# Onsager's bound, improved by the squares of the random-phase approximation: 6 electrons in 5 orbitals of NiCl⁺ at 1.78 Å

NiCl⁺, with its nuclei 1.78 Å apart along z. We keep 6 electrons in 5 localized ROHF/def2-SVP orbitals of the triplet, and freeze the other 38. Filled in the mean field: 1 = σ(Ni–Cl), 2 = py(Cl). Half filled: 3 = dx²−y²(Ni), 4 = dz²(Ni). Empty: 5 = σ*(Ni–Cl). The exchange integrals (pq|pq) listed below are rounded up, to keep the repulsion positive.

H = Σ h_pq E_pq + ½ Σ (pq|rs) (E_pq E_rs − δ_qr E_ps), where E_pq = a†_p↑ a_q↑ + a†_p↓ a_q↓. It is defined by these rounded integrals, in units of 10 millihartree, with h_pq = h_qp and (pq|rs) = (qp|rs) = (rs|pq). Any others are zero.
h11 = −340, h22 = −265, h33 = −339, h44 = −332, h55 = −197, h14 = −24, h15 = 14, h45 = −13
(11|11) = 62, (11|22) = 46, (11|33) = 43, (11|44) = 45, (11|55) = 30, (22|22) = 51, (22|33) = 29, (22|44) = 30, (22|55) = 25, (33|33) = 104, (33|44) = 89, (33|55) = 36, (44|44) = 92, (44|55) = 35, (55|55) = 28
(12|12) = 5, (13|13) = 1, (14|14) = 5, (15|15) = 4, (24|24) = 1, (25|25) = 1, (34|34) = 5, (35|35) = 1, (45|45) = 2
(11|15) = −8, (11|45) = 3, (22|14) = −3, (22|15) = −7, (22|45) = 2, (33|14) = 14, (33|15) = 5, (33|45) = 6, (44|14) = 15, (44|15) = 4, (44|45) = 7, (55|14) = 2, (55|45) = 1
(12|24) = −1, (12|25) = −1, (13|34) = 1, (14|15) = 2, (14|45) = 2

Proved bounds are rounded outwards, the gaps between them come from the printed numbers, and a number after “at most” is rounded up. Means, estimates and other approximate numbers below are rounded one at a time, so a list of them can miss its exact total in the last digit, and one that shows as zero may just be small. The bounds and gains that are used to compare choices come from unrounded coefficients, so a proof with rounded ones can differ from them. Choices that are combined are tuned again together, so their gains do not simply add.

The aim is to bound the lowest energy E of 6 electrons from below, by writing H as nonnegative operators plus a one-electron operator. Write E12 for E_pq with p = 1 and q = 2, n1 = E11, T12 = E12 + E21 and |A|² = A†A.

## The repulsion as a sum of squares

Measure the densities from their mean-field values: δn1 = n1 − 2, δn2 = n2 − 2, δn3 = n3 − 1, δn4 = n4 − 1 and δn5 = n5. Let X_pq be δn_p for p = q and T_pq for p < q, and W = ½ Σ (pq|rs) X_pq X_rs, summed over p ≤ q and r ≤ s. Then H − W = Σ h_pq E_pq + J − S. Here J is the mean field's Hartree potential less its Hartree energy, and S = ½ Σ (pr|rq) E_pq is the self-interaction:
J = −891 + 304 n1 + 253 n2 + 337 n3 + 331 n4 + 181 n5 + 23 T14 − 21 T15 + 23 T45
S = 38.5 n1 + 29 n2 + 55.5 n3 + 52.5 n4 + 18 n5 + 7.5 T14 − 3.5 T15 + 5 T45

Completing the square in each X in turn (a Cholesky factorization) writes W as a sum of squares of Hermitian operators, whose weights are all positive: δn1 31, δn2 8.4, δn3 37, δn4 7.1, δn5 4.8, T12 2.5, T13 0.50, T14 0.42, T15 0.41, T24 0.40, T25 0.38, T34 2.0, T35 0.50, T45 0.35. Dropping W, as Onsager did, leaves
H ≥ −891 − 74.5 n1 − 41 n2 − 57.5 n3 − 53.5 n4 − 34 n5 − 8.5 T14 − 3.5 T15 + 5 T45
A one-electron operator is least when the lowest eigenvectors of its matrix are filled with two electrons each. Its eigenvalues, rounded down, are −77.58, −57.5, −52.37, −41 and −32.07, so E ≥ −891 − 2·77.58 − 2·57.5 − 2·52.37 = −1265.9. Here and below, weights and slacks are shown rounded, but the weights' signs and the bounds on the eigenvalues were checked in exact arithmetic.

## A trial state

H is small enough to diagonalize numerically, so we use the ground state and its energy to choose a short trial state, allowing up to seven configurations and 26 determinants in all. For an upper bound, mix these configurations, where |22↑↑0⟩ means a†_1↑ a†_1↓ a†_2↑ a†_2↓ a†_3↑ a†_4↑ acting on the vacuum, and so on:
φ1 = |22↑↑0⟩
φ2 = |02↑↑2⟩
φ3 = |↑2↑↑↓⟩ − 2|↑2↑↓↑⟩ + |↓2↑↑↑⟩
φ4 = |22↑0↑⟩
The determinant |22↑↑0⟩ has the energy −2·340 − 2·265 − 339 − 332 + 62 + 51 + 4·46 + 2·43 + 2·45 + 2·29 + 2·30 + 89 − 2·5 − 1 − 5 − 1 − 5 = −1223. By the Slater–Condon rules, the lower triangle of ⟨φi|H + 1223|φj⟩ is
φ1: 0
φ2: 4, 145
φ3: 6, −6, 379
φ4: 1, −2, −40, 47
Take ψ = 50 φ1 − φ2 − φ3 − 2 φ4. Then ⟨ψ|H + 1223|ψ⟩ = −668 and ⟨ψ|ψ⟩ = 2511, so E ≤ −1223 − 668/2511 ≤ −1223.26.

## Where the slack is

Dropping W treats every X as if it could stay at zero. But in |22↑↑0⟩ a transition density T_ia, from an orbital i to an emptier orbital a, has ⟨T_ia²⟩ = n_i − n_a, so the loss should be near ½ Σ (n_i − n_a)(ia|ia) = 0.5·1 + 0.5·5 + 4 + 0.5·1 + 1 + 0.5·1 + 0.5·2 = 10. The bounds are in fact about 42.64 apart, of which ⟨W⟩ in ψ is 10.01, and 32.62 is the one-electron operator's mean in ψ above its minimum. Rounding accounts for the remaining 0.01.

## Squares that nearly vanish on the ground state

The de-excitation E_ia gives zero on the mean-field state, so a square built around it wastes little. With a little T_ia added, w E_ia + c T_ia = (w + c) E_ia + c E_ai has the form of an annihilation operator of the random-phase approximation. For any C = Σ c_pq X_pq and w > 0,
|w E_ia + C|²/w = w E_ai E_ia + ½ (T_ia C + C T_ia) + C²/w + ½ [E_ai − E_ia, C].
The two middle terms come out of W. The commutator is a one-electron operator, by [E_pq, E_rs] = δ_qr E_ps − δ_ps E_rq. The first term has to be paid for by the gap between the two orbitals' levels, which are the coefficients of n_i and n_a in the bound on H above. The operator E_ai E_ia is at most 2, and vanishes if a is empty or i is full, so for any split w = u + v with u, v ≥ 0,
2u (2 − n_i) + 2v n_a − w E_ai E_ia ≥ 0.
Subtracting this from H raises level i by 2u and lowers level a by 2v. For an estimate take C = c T_ia alone. It uses up the term ½ K T_ia² of W, where K = (ia|ia), when c + c²/w = K/2, and its commutator c (n_a − n_i) then gains c for each electron that i has more than a. The levels meet when 2w + 2c reaches their gap Δ, which gives c = KΔ/(2K + 2Δ).

| excitation i → a | K | Δ | c | w | estimated gain |
| --- | --- | --- | --- | --- | --- |
| 1 → 3 | 1 | 17 | 0.5 | 8.0 | 0.5 |
| 1 → 4 | 5 | 21 | 2.0 | 8.5 | 2.0 |
| 1 → 5 | 4 | 40.5 | 1.82 | 18.4 | 3.6 |
| 2 → 4 | 1 | −12.5 | none | none | none |
| 2 → 5 | 1 | 7 | 0.44 | 3.1 | 0.9 |
| 3 → 5 | 1 | 23.5 | 0.5 | 11.3 | 0.5 |
| 4 → 5 | 2 | 19.5 | 0.91 | 8.8 | 0.9 |

Excitations that share an orbital have to share its distance from the Fermi level, so begin with the best set that share none, leaving out any that gains under a tenth as much as the largest. That is 1 → 5 alone, for an estimated gain of 3.6. Once T_ia² is used up, W can stay positive only if its other terms with T_ia go too. So each further X_pq enters C with about (ia|pq)/(1 + 2c/w), less whatever any other squares already take of that coupling. Since all the levels have to fit around one Fermi level, we take w and its split into u and v from a numerical optimization of every coefficient, and then tune them to suit this rule for C.

For 1 → 5 take u = 10 and v = 0:
40 − 20 n1 − 10 E51E15 ≥ 0
|10 E15 + C15|²/10 ≥ 0, with C15 = 1.7 T15 − 6 δn1 − 5.2 δn2 + 3.7 δn3 + 3 δn4 + 1.5 T14
½ [E51 − E15, C15] = −1.7 n1 + 1.7 n5 − 3 T15 + 0.75 T45

Subtract all these nonnegative operators from H. An exact Cholesky factorization confirms that what remains of W is still a sum of squares. Its terms in the T_ia² are roughly
0.50 T13² + 2.3 T14² + 0.011 T15² + 0.50 T24² + 0.50 T25² + 0.50 T35² + 1.0 T45²
Dropping it leaves
H ≥ −931 − 52.8 n1 − 41 n2 − 57.5 n3 − 53.5 n4 − 35.7 n5 − 8.5 T14 − 0.5 T15 + 4.25 T45
Its eigenvalues, rounded down, are −61.95, −57.5, −45.69, −41 and −34.37, so E ≥ −931 − 2·61.95 − 2·57.5 − 2·45.69 = −1261.28.

The lower bound is at most 38.02 below the upper bound. Evaluating each nonnegative part in ψ shows where that slack lies.

| part | slack |
| --- | --- |
| the bound on E51E15 | 0.06 |
| the square for 1 → 5 | 0.69 |
| what remains of W | 5.88 |
| the one-electron part | 31.38 |
| rounding of the total and of the rows above | 0.01 |

## What to add next

- A square for another excitation takes its exchange integral out of W, but competes for the same gaps.
- The bound on E_ai E_ia is loose when both electrons have moved from i to a. Squares of pair operators can put that slack to use. A plain square leaves a loss of K − 2c = K²/(K + Δ), which is roughly twice the pair's true correlation energy, so they should win back about half of that.
- Any sum q of the δn is an integer, so q(q + 1) ≥ 0 and q(q − 1) ≥ 0. Subtracting a multiple of the first spends some of W to lower those orbitals' levels, and of the second to raise them, which can leave more room for u and v.
- A leftover term in T_ia lets the one-electron part mix i and a without paying any repulsion. Centring the squares on another density adds that density's potential, which can cancel the term.

With every coefficient optimized numerically, the inequalities used so far would give about −1260.70. The table has a selection of candidates. Of the other excitations, we try only the five with the largest estimated gains. The last column is how much each candidate would add to that, optimized in the same way (computed, not proved).

| candidate | evidence | gain |
| --- | --- | --- |
| a square for 1 → 3 | what remains of W's T13² term is 0.5 in ψ, and level 3 is now 4.7 below level 1 | 0.14 |
| a square for 1 → 4 | what remains of W's T14² term is 2.3 in ψ, and level 4 is now 0.7 below level 1 | 0.38 |
| a square for 2 → 5 | what remains of W's T25² term is 1.0 in ψ, and level 5 is now 5.3 above level 2 | 0.34 |
| a square for 3 → 5 | what remains of W's T35² term is 0.5 in ψ, and level 5 is now 21.8 above level 3 | 1.09 |
| a square for 4 → 5 | what remains of W's T45² term is 1.0 in ψ, and level 5 is now 17.8 above level 4 | 2.75 |
| pair squares for 1 → 5 | ½ K²/(K + Δ) ≈ 0.18 | 0.52 |
| a downward shift of levels 1 and 5 | now at −52.8 and −35.7 | 0.00 |
| a downward shift of level 2 | now at −41.0 | 9.69 |
| an upward shift of level 3 | now at −57.5 | 8.58 |
| an upward shift of level 4 | now at −53.5 | 2.33 |
| new centres | T14 has the coefficient −8.5, and level 4 is now 0.7 below level 1 | 26.05 |

Go through the best candidates in order of gain, keeping each that still adds enough to those already kept, up to three now and two more in a second and last round. What counts as enough is set afresh in each round, from its best gain and the distance to the upper bound. Take new centres, for a bound of about −1234.65. We also tried a downward shift of level 2 and an upward shift of level 3, each on top of that, but the gains were only 0.10 and 0.50.

After that the others would add: a square for 1 → 3, 0.37; a square for 1 → 4, 3.14; a square for 2 → 5, 0.48; a square for 3 → 5, 0.34; a square for 4 → 5, 1.65; pair squares for 1 → 5, 0.40; a downward shift of levels 1 and 5, 0.00; a downward shift of level 2, 0.10; an upward shift of level 3, 0.50; an upward shift of level 4, 0.00.

Take a square for 1 → 4 and a square for 4 → 5 as well, for a bound of about −1229.41.

## The improved proof

Start again from Onsager's form of H, with new weights and with operators D in place of the C. The weights are found as before, and the D follow the same rule as the C. With that rule and the rounding, the proof can fall short of the optimized bound.

For 1 → 5 take u = 6.8 and v = 0:
27.2 − 13.6 n1 − 6.8 E51E15 ≥ 0
|6.8 E15 + D15|²/6.8 ≥ 0, with D15 = 1.59 T15 − 5.5 δn1 − 4.6 δn2 + 2.7 δn3 + 2 δn4 − 0.1 δn5 + T14 − 0.05 T45
½ [E51 − E15, D15] = −1.59 n1 + 1.59 n5 + 0.025 T14 − 2.7 T15 + 0.5 T45

For 1 → 4 take u = 4.1 and v = 0:
16.4 − 8.2 n1 − 4.1 E41E14 ≥ 0
|4.1 E14 + D14|²/4.1 ≥ 0, with D14 = 1.61 T14 + 0.5 δn1 − 1.2 δn2 + 6.9 δn3 + 7.5 δn4 + δn5 + 0.3 T15 + 0.65 T45
½ [E41 − E14, D14] = −1.61 n1 + 1.61 n4 − 3.5 T14 − 0.325 T15 + 0.15 T45

For 4 → 5 take u = 0 and v = 3.9:
7.8 n5 − 3.9 E54E45 ≥ 0
|3.9 E45 + D45|²/3.9 ≥ 0, with D45 = 0.75 T45 + 2 δn1 + 1.7 δn2 + 2.8 δn3 + 3.4 δn4 + 0.5 δn5 + 0.62 T14 − 0.01 T15
½ [E54 − E45, D45] = −0.75 n4 + 0.75 n5 + 0.005 T14 + 0.31 T15 + 1.45 T45

To recentre, replace each X by X − x in the D and in what remains of W, and each E_ia in its square by E_ia − x_ia/2. These squares stay nonnegative, and the commutators don't change. The x are tuned numerically along with the weights, and x_ia tends to have the opposite sign to the leftover coefficient of T_ia:
−0.1 for δn1, −0.16 for δn2, 0.18 for δn3, −0.02 for δn4, 0.06 for δn5, 0.18 for T14, −0.14 for T15, −0.42 for T45
The old squares minus the new ones is linear in the X, and joins the one-electron part. It is Σ (pq|rs) x_pq (X_rs − ½ x_rs) + ½ Σ w x_ia (T_ia − ½ x_ia). That comes to
6.62648 − 5.06 n1 − 7.04 n2 + 9.46 n3 + 6.18 n4 + 0.4 n5 + 2.969 T14 + 2.064 T15 − 0.919 T45

Subtract all these nonnegative operators from H. An exact Cholesky factorization confirms that what remains of W is still a sum of squares. Its terms in the T_ia² are roughly
0.50 T13² + 0.012 T14² + 0.016 T15² + 0.50 T24² + 0.50 T25² + 0.50 T35² + 0.0024 T45²
Dropping it leaves
H ≥ −927.97352 − 54.56 n1 − 48.04 n2 − 48.04 n3 − 48.18 n4 − 43.74 n5 − 2.061 T14 + 1.279 T15 + 1.981 T45
Its eigenvalues, rounded down, are −55.45, −48.07, −48.04, −48.04 and −42.97, so E ≥ −927.97352 − 2·55.45 − 2·48.07 − 2·48.04 = −1231.09352.

The lower bound is at most 7.84 below the upper bound. Evaluating each nonnegative part in ψ shows where that slack lies.

| part | slack |
| --- | --- |
| the bound on E51E15 | 0.04 |
| the square for 1 → 5 | 0.99 |
| the bound on E41E14 | 0.01 |
| the square for 1 → 4 | 1.42 |
| the bound on E54E45 | 0.02 |
| the square for 4 → 5 | 0.37 |
| what remains of W | 3.40 |
| the one-electron part | 1.57 |
| rounding of the total and of the rows above | 0.02 |

## Result

So, rounding outwards, −1231.10 ≤ E ≤ −1223.26 is proved for this Hamiltonian. The window is 7.84 wide (about 78 millihartree), against the 0.26 by which the upper bound lies below the mean-field determinant. Diagonalizing in floating point gives E ≈ −1223.34, which isn't part of the proof.

# The same method for 6 electrons in 5 orbitals of NiCl⁺ at 2.02 Å

NiCl⁺, with its nuclei 2.02 Å apart along z. We keep 6 electrons in 5 localized ROHF/def2-SVP orbitals of the triplet, and freeze the other 38. Filled in the mean field: 1 = σ(Ni–Cl), 2 = py(Cl). Half filled: 3 = dx²−y²(Ni), 4 = dz²(Ni). Empty: 5 = σ*(Ni–Cl). The exchange integrals (pq|pq) listed below are rounded up, to keep the repulsion positive.

H = Σ h_pq E_pq + ½ Σ (pq|rs) (E_pq E_rs − δ_qr E_ps), where E_pq = a†_p↑ a_q↑ + a†_p↓ a_q↓. It is defined by these rounded integrals, in units of 10 millihartree, with h_pq = h_qp and (pq|rs) = (qp|rs) = (rs|pq). Any others are zero.
h11 = −308, h22 = −252, h33 = −326, h44 = −323, h55 = −196, h14 = −19, h15 = 14, h45 = −9
(11|11) = 57, (11|22) = 45, (11|33) = 38, (11|44) = 39, (11|55) = 30, (22|22) = 51, (22|33) = 25, (22|44) = 26, (22|55) = 25, (33|33) = 105, (33|44) = 92, (33|55) = 36, (44|44) = 98, (44|55) = 35, (55|55) = 27
(12|12) = 5, (13|13) = 1, (14|14) = 3, (15|15) = 5, (24|24) = 1, (25|25) = 1, (34|34) = 5, (35|35) = 1, (45|45) = 2
(11|15) = −8, (11|45) = 2, (22|14) = −2, (22|15) = −8, (22|45) = 1, (33|14) = 11, (33|15) = 5, (33|45) = 4, (44|14) = 12, (44|15) = 5, (44|45) = 5, (55|14) = 1, (55|45) = 1
(12|24) = −1, (12|25) = −1, (13|34) = 1, (14|15) = 2, (14|45) = 1

The aim is to bound the lowest energy E of 6 electrons from below, by writing H as nonnegative operators plus a one-electron operator.

## The repulsion as a sum of squares

Measure the densities from their mean-field values: δn1 = n1 − 2, δn2 = n2 − 2, δn3 = n3 − 1, δn4 = n4 − 1 and δn5 = n5. Then H − W = Σ h_pq E_pq + J − S.
J = −845.5 + 281 n1 + 243 n2 + 323 n3 + 320 n4 + 181 n5 + 19 T14 − 22 T15 + 15 T45
S = 35.5 n1 + 29 n2 + 56 n3 + 54.5 n4 + 18 n5 + 6 T14 − 4 T15 + 4 T45

Completing the square in each X in turn (a Cholesky factorization) writes W as a sum of squares of Hermitian operators, whose weights are all positive: δn1 29, δn2 7.7, δn3 39, δn4 8.3, δn5 3.8, T12 2.5, T13 0.50, T14 0.34, T15 0.63, T24 0.40, T25 0.38, T34 2.0, T35 0.50, T45 0.75. Dropping W, as Onsager did, leaves
H ≥ −845.5 − 62.5 n1 − 38 n2 − 59 n3 − 57.5 n4 − 33 n5 − 6 T14 − 4 T15 + 2 T45
Its eigenvalues, rounded down, are −66.66, −59, −54.2, −38 and −32.16, so E ≥ −845.5 − 2·66.66 − 2·59 − 2·54.2 = −1205.22.

## A trial state

H is small enough to diagonalize numerically, so we use the ground state and its energy to choose a short trial state, allowing up to seven configurations and 26 determinants in all. For an upper bound, mix these configurations, where |22↑↑0⟩ means a†_1↑ a†_1↓ a†_2↑ a†_2↓ a†_3↑ a†_4↑ acting on the vacuum, and so on:
φ1 = |22↑↑0⟩
φ2 = |02↑↑2⟩
φ3 = |↑2↑↑↓⟩ − 2|↑2↑↓↑⟩ + |↓2↑↑↑⟩
The determinant |22↑↑0⟩ has the energy −2·308 − 2·252 − 326 − 323 + 57 + 51 + 4·45 + 2·38 + 2·39 + 2·25 + 2·26 + 92 − 2·5 − 1 − 3 − 1 − 5 = −1153. By the Slater–Condon rules, the lower triangle of ⟨φi|H + 1153|φj⟩ is
φ1: 0
φ2: 5, 111
φ3: 3, −3, 277
Take ψ = 100 φ1 − 5 φ2 − φ3. Then ⟨ψ|H + 1153|ψ⟩ = −2578 and ⟨ψ|ψ⟩ = 10031, so E ≤ −1153 − 2578/10031 ≤ −1153.25.

## Where the slack is

Dropping W treats every X as if it could stay at zero. But in |22↑↑0⟩ a transition density T_ia, from an orbital i to an emptier orbital a, has ⟨T_ia²⟩ = n_i − n_a, so the loss should be near ½ Σ (n_i − n_a)(ia|ia) = 0.5·1 + 0.5·3 + 5 + 0.5·1 + 1 + 0.5·1 + 0.5·2 = 10. The bounds are in fact about 51.97 apart, of which ⟨W⟩ in ψ is 9.58, and 42.38 is the one-electron operator's mean in ψ above its minimum. Rounding accounts for the remaining 0.01.

## Squares that nearly vanish on the ground state

| excitation i → a | K | Δ | c | w | estimated gain |
| --- | --- | --- | --- | --- | --- |
| 1 → 3 | 1 | 3.5 | 0.4 | 1.4 | 0.4 |
| 1 → 4 | 3 | 5 | 0.9 | 1.6 | 0.9 |
| 1 → 5 | 5 | 29.5 | 2.14 | 12.6 | 4.3 |
| 2 → 4 | 1 | −19.5 | none | none | none |
| 2 → 5 | 1 | 5 | 0.4 | 2.1 | 0.8 |
| 3 → 5 | 1 | 26 | 0.5 | 12.5 | 0.5 |
| 4 → 5 | 2 | 24.5 | 0.92 | 11.3 | 0.9 |

Excitations that share an orbital have to share its distance from the Fermi level, so begin with the best set that share none, leaving out any that gains under a tenth as much as the largest. That is 1 → 5 alone, for an estimated gain of 4.3. Once T_ia² is used up, W can stay positive only if its other terms with T_ia go too. So each further X_pq enters C with about (ia|pq)/(1 + 2c/w), less whatever any other squares already take of that coupling.

For 1 → 5 take u = 8 and v = 0:
32 − 16 n1 − 8 E51E15 ≥ 0
|8 E15 + C15|²/8 ≥ 0, with C15 = 1.99 T15 − 5.3 δn1 − 5.3 δn2 + 3.3 δn3 + 3.3 δn4 + 1.3 T14
½ [E51 − E15, C15] = −1.99 n1 + 1.99 n5 − 2.65 T15 + 0.65 T45

Subtract all these nonnegative operators from H. An exact Cholesky factorization confirms that what remains of W is still a sum of squares. Its terms in the T_ia² are roughly
0.50 T13² + 1.3 T14² + 0.015 T15² + 0.50 T24² + 0.50 T25² + 0.50 T35² + 1.0 T45²
Dropping it leaves
H ≥ −877.5 − 44.51 n1 − 38 n2 − 59 n3 − 57.5 n4 − 34.99 n5 − 6 T14 − 1.35 T15 + 1.35 T45
Its eigenvalues, rounded down, are −59.88, −59, −42.57, −38 and −34.57, so E ≥ −877.5 − 2·59.88 − 2·59 − 2·42.57 = −1200.4.

The lower bound is at most 47.15 below the upper bound.

| part | slack |
| --- | --- |
| the bound on E51E15 | 0.05 |
| the square for 1 → 5 | 0.80 |
| what remains of W | 4.86 |
| the one-electron part | 41.43 |
| rounding of the total and of the rows above | 0.01 |

## What to add next

With every coefficient optimized numerically, the inequalities used so far would give about −1199.97. The table has a selection of candidates. Of the other excitations, we try only the five with the largest estimated gains. The last column is how much each candidate would add to that, optimized in the same way (computed, not proved).

| candidate | evidence | gain |
| --- | --- | --- |
| a square for 1 → 3 | what remains of W's T13² term is 0.5 in ψ, and level 3 is now 14.5 below level 1 | 0.13 |
| a square for 1 → 4 | what remains of W's T14² term is 1.3 in ψ, and level 4 is now 13.0 below level 1 | 0.31 |
| a square for 2 → 5 | what remains of W's T25² term is 1.0 in ψ, and level 5 is now 3.0 above level 2 | 0.48 |
| a square for 3 → 5 | what remains of W's T35² term is 0.5 in ψ, and level 5 is now 24.0 above level 3 | 0.95 |
| a square for 4 → 5 | what remains of W's T45² term is 1.0 in ψ, and level 5 is now 22.5 above level 4 | 1.79 |
| pair squares for 1 → 5 | ½ K²/(K + Δ) ≈ 0.36 | 0.66 |
| a downward shift of levels 1 and 5 | now at −44.5 and −35.0 | 0.00 |
| a downward shift of level 2 | now at −38.0 | 13.30 |
| an upward shift of level 3 | now at −59.0 | 8.65 |
| an upward shift of level 4 | now at −57.5 | 4.39 |
| new centres | T14 has the coefficient −6.0, and level 4 is now 13.0 below level 1 | 37.37 |

Take new centres, for a bound of about −1162.60. We also tried a downward shift of level 2 and an upward shift of level 3, each on top of that, but the gains were only 0.75 and 0.19.

After that the others would add: a square for 1 → 3, 0.37; a square for 1 → 4, 1.66; a square for 2 → 5, 0.50; a square for 3 → 5, 0.37; a square for 4 → 5, 1.14; pair squares for 1 → 5, 0.42; a downward shift of levels 1 and 5, 0.00; a downward shift of level 2, 0.75; an upward shift of level 3, 0.19; an upward shift of level 4, 0.01.

Take a square for 1 → 4 and a square for 4 → 5 as well, for a bound of about −1159.61.

## The improved proof

Start again from Onsager's form of H, with new weights and with operators D in place of the C.

For 1 → 5 take u = 5.7 and v = 0.7:
22.8 − 11.4 n1 + 1.4 n5 − 6.4 E51E15 ≥ 0
|6.4 E15 + D15|²/6.4 ≥ 0, with D15 = 1.91 T15 − 5.1 δn1 − 5 δn2 + 2.6 δn3 + 2.5 δn4 − 0.1 δn5 + 1.03 T14 − 0.02 T45
½ [E51 − E15, D15] = −1.91 n1 + 1.91 n5 + 0.01 T14 − 2.5 T15 + 0.515 T45

For 1 → 4 take u = 2.6 and v = 0:
10.4 − 5.2 n1 − 2.6 E41E14 ≥ 0
|2.6 E14 + D14|²/2.6 ≥ 0, with D14 = 0.94 T14 + 0.8 δn1 − 0.3 δn2 + 5.6 δn3 + 6.2 δn4 + 0.5 δn5 + 0.21 T15 + 0.29 T45
½ [E41 − E14, D14] = −0.94 n1 + 0.94 n4 − 2.7 T14 − 0.145 T15 + 0.105 T45

For 4 → 5 take u = 0 and v = 3:
6 n5 − 3 E54E45 ≥ 0
|3 E45 + D45|²/3 ≥ 0, with D45 = 0.76 T45 + 1.2 δn1 + 0.7 δn2 + 1.8 δn3 + 2.4 δn4 + 0.6 δn5 + 0.33 T14 − 0.01 T15
½ [E54 − E45, D45] = −0.76 n4 + 0.76 n5 + 0.005 T14 + 0.165 T15 + 0.9 T45

To recentre, replace each X by X − x in the D and in what remains of W, and each E_ia in its square by E_ia − x_ia/2. The x are tuned numerically along with the weights, and x_ia tends to have the opposite sign to the leftover coefficient of T_ia:
−0.1 for δn1, −0.22 for δn2, 0.12 for δn3, 0.1 for δn4, 0.06 for δn5, 0.08 for T14, −0.22 for T15, −0.14 for T45
The old squares minus the new ones is linear in the X, and joins the one-electron part. It is Σ (pq|rs) x_pq (X_rs − ½ x_rs) + ½ Σ w x_ia (T_ia − ½ x_ia). That comes to
−6.6587 − 3.86 n1 − 7.16 n2 + 13.88 n3 + 12.48 n4 + 0.88 n5 + 2.784 T14 + 2.016 T15 + 0.21 T45

Subtract all these nonnegative operators from H. An exact Cholesky factorization confirms that what remains of W is still a sum of squares. Its terms in the T_ia² are roughly
0.50 T13² + 0.018 T14² + 0.0030 T15² + 0.50 T24² + 0.50 T25² + 0.50 T35² + 0.015 T45²
Dropping it leaves
H ≥ −885.3587 − 46.91 n1 − 45.16 n2 − 45.12 n3 − 45.2 n4 − 42.19 n5 − 0.531 T14 + 0.496 T15 + 0.69 T45
Its eigenvalues, rounded down, are −47.16, −45.16, −45.14, −45.12 and −42.02, so E ≥ −885.3587 − 2·47.16 − 2·45.16 − 2·45.14 = −1160.2787.

The lower bound is at most 7.03 below the upper bound.

| part | slack |
| --- | --- |
| the bound on E51E15 | 0.04 |
| the square for 1 → 5 | 1.09 |
| the bound on E41E14 | 0.02 |
| the square for 1 → 4 | 1.14 |
| the bound on E54E45 | 0.02 |
| the square for 4 → 5 | 0.22 |
| what remains of W | 4.00 |
| the one-electron part | 0.49 |
| rounding of the total and of the rows above | 0.01 |

## Result

So, rounding outwards, −1160.28 ≤ E ≤ −1153.25 is proved for this Hamiltonian. The window is 7.03 wide (about 70 millihartree), against the 0.25 by which the upper bound lies below the mean-field determinant. Diagonalizing in floating point gives E ≈ −1153.32, which isn't part of the proof.